How a Zeeman field on Si polarizes the rest of HCSi⁻

HCSi⁻ is linear, in the order H–C–Si along z. It has C–H = 1.09 Å and C–Si = 1.65 Å. Ĥ is the Coulomb Hamiltonian of 10 electrons (12 more are frozen) in 9 orbitals: 5σ² 6σ² 7σ² 2π⁴ of Hartree–Fock (RHF) in aug-cc-pVDZ, and the 4 virtual combinations closest to the STO-3G space. Its rounded integrals define a finite-basis problem, not the continuum one. Energies are in Eh, with totals counted from E(RHF) = −327.290 Eh. The Fock levels are 5σ −0.641 (59% on C), 6σ −0.412 (46% on C), 7σ −0.168 (84% on Si), 2π −0.090 (61% on C), 3π 0.466 (61% on Si), 8σ 0.708 (38% on C) and 9σ 1.017 (45% on C). Percentages are uncertified weights of orbitals on atoms and, below, of vectors in excitations i → a of the RHF determinant (only the largest are listed).

ψ is the lowest of 1436 ¹A₁ states (in C₂v), with energy E₀. Let O_b be the valence spin S_z on atom b, in Löwdin-orthogonalized projections of the valence STO-3G functions. Adding −εO_a to Ĥ, where a is Si, changes ⟨O_b⟩ by εR_b to first order. Bound R_b, first when b is H. Bounds are rounded outwards. Widths are taken from the printed bounds; other table entries, intermediate steps and diagnostics use unrounded values.

As an exception, the self-response's ratio to the uncoupled one comes from the printed numbers. Its range is rounded outwards.

R_b = 2⟨f|K⁻¹|g⟩, where K = Ĥ − E₀, and f and g are O_aψ and O_bψ, both triplets. An untimed diagonalization, then verified, supplies ψ and the gap in K ⪰ Δ for each symmetry in which f has a part:
symmetry | states | lowest state | Δ | f consists of | ‖f‖ | ‖g‖ | ⟨f, g⟩
³A₁ | 1880 | 94% 2π → 3π | 0.204 | 66% 2π → 3π and 7.5% 5σ → 8σ | 0.6718 | 0.3828 | 0.0067

For any x and y, with residuals r = f − Kx and s = g − Ky, J = ⟨f, y⟩ + ⟨x, s⟩ is off by ⟨r|K⁻¹|s⟩. As ‖2K⁻¹ − 1/Δ‖ ≤ 1/Δ, R_b lies in 2J + (⟨r, s⟩ ± ‖r‖‖s‖)/Δ (Barnsley–Robinson). With x = y = 0 this is (0.006678 ± 0.6718×0.3828)/0.204 ≈ [−1.23, 1.30]. Taking x = f/ω, with f's mean excitation energy ω = 0.347, and y likewise, gives 0.0574 + (−0.008301 ± 0.5595×0.1028)/0.204 ≈ [−0.27, 0.30]. Later rows make J stationary in larger spaces: the span of O_cψ over all atoms c, or excitations of the determinant. Widths are relative to the uncertified R_b = 0.0880.
x and y | dimension | ms | 2J | centre shift | ± | R_b | relative width | R_a
x = y = 0 | 0 | 9 | 0 | 0.033 | 1.261 | [−1.23, 1.30] | 2880% | [0.00, 4.43]
x ∝ f, y ∝ g | 1 | 15 | 0.057 | −0.041 | 0.282 | [−0.27, 0.30] | 648% | [2.60, 5.68]
span of all O_cψ | 2 | 14 | 0.057 | −0.016 | 0.278 | [−0.24, 0.32] | 636% | [2.60, 5.67]
singles | 8 | 29 | 0.057 | 0.114 | 1.022 | [−0.86, 1.20] | 2340% | [2.67, 9.05]
up to doubles | 73 | 34 | 0.049 | 0.123 | 0.982 | [−0.82, 1.16] | 2250% | [2.73, 8.91]
up to triples | 373 | 31 | 0.086 | 0.014 | 0.112 | [−0.02, 0.22] | 273% | [3.63, 4.34]
up to quadruples | 972 | 62 | 0.086 | 0.014 | 0.074 | [0.02, 0.18] | 182% | [3.65, 4.11]
up to quintuples | 1568 | 140 | 0.08799 | 0.00041 | 0.00278 | [0.0856, 0.0912] | 6.4% | [3.685, 3.698]

The 2 vectors made from the correlated ψ give an interval 3.5 times narrower than the 73 excitations of the determinant.

For all atoms, beside the uncertified sum over uncoupled RHF orbitals:
b | bonds from Si | ⟨f, g⟩ | uncoupled | x ∝ f, y ∝ g | span of all O_cψ | up to quintuples | first of all the trial spaces to fix the sign
Si | 0 | 0.4513 | 1.043 | [2.60, 5.68] | [2.60, 5.67] | [3.685, 3.698] | x ∝ f, y ∝ g
C | 1 | −0.4580 | −1.032 | [−5.32, −2.36] | [−5.72, −2.63] | [−3.787, −3.772] | x ∝ f, y ∝ g
H | 2 | 0.0067 | −0.010 | [−0.27, 0.30] | [−0.24, 0.32] | [0.0856, 0.0912] | up to quadruples

The signs provably alternate with the number of bonds. The uncoupled estimate has the wrong sign at H. By the best bounds on R_a, the self-response is 3.53 to 3.55 times the uncoupled one.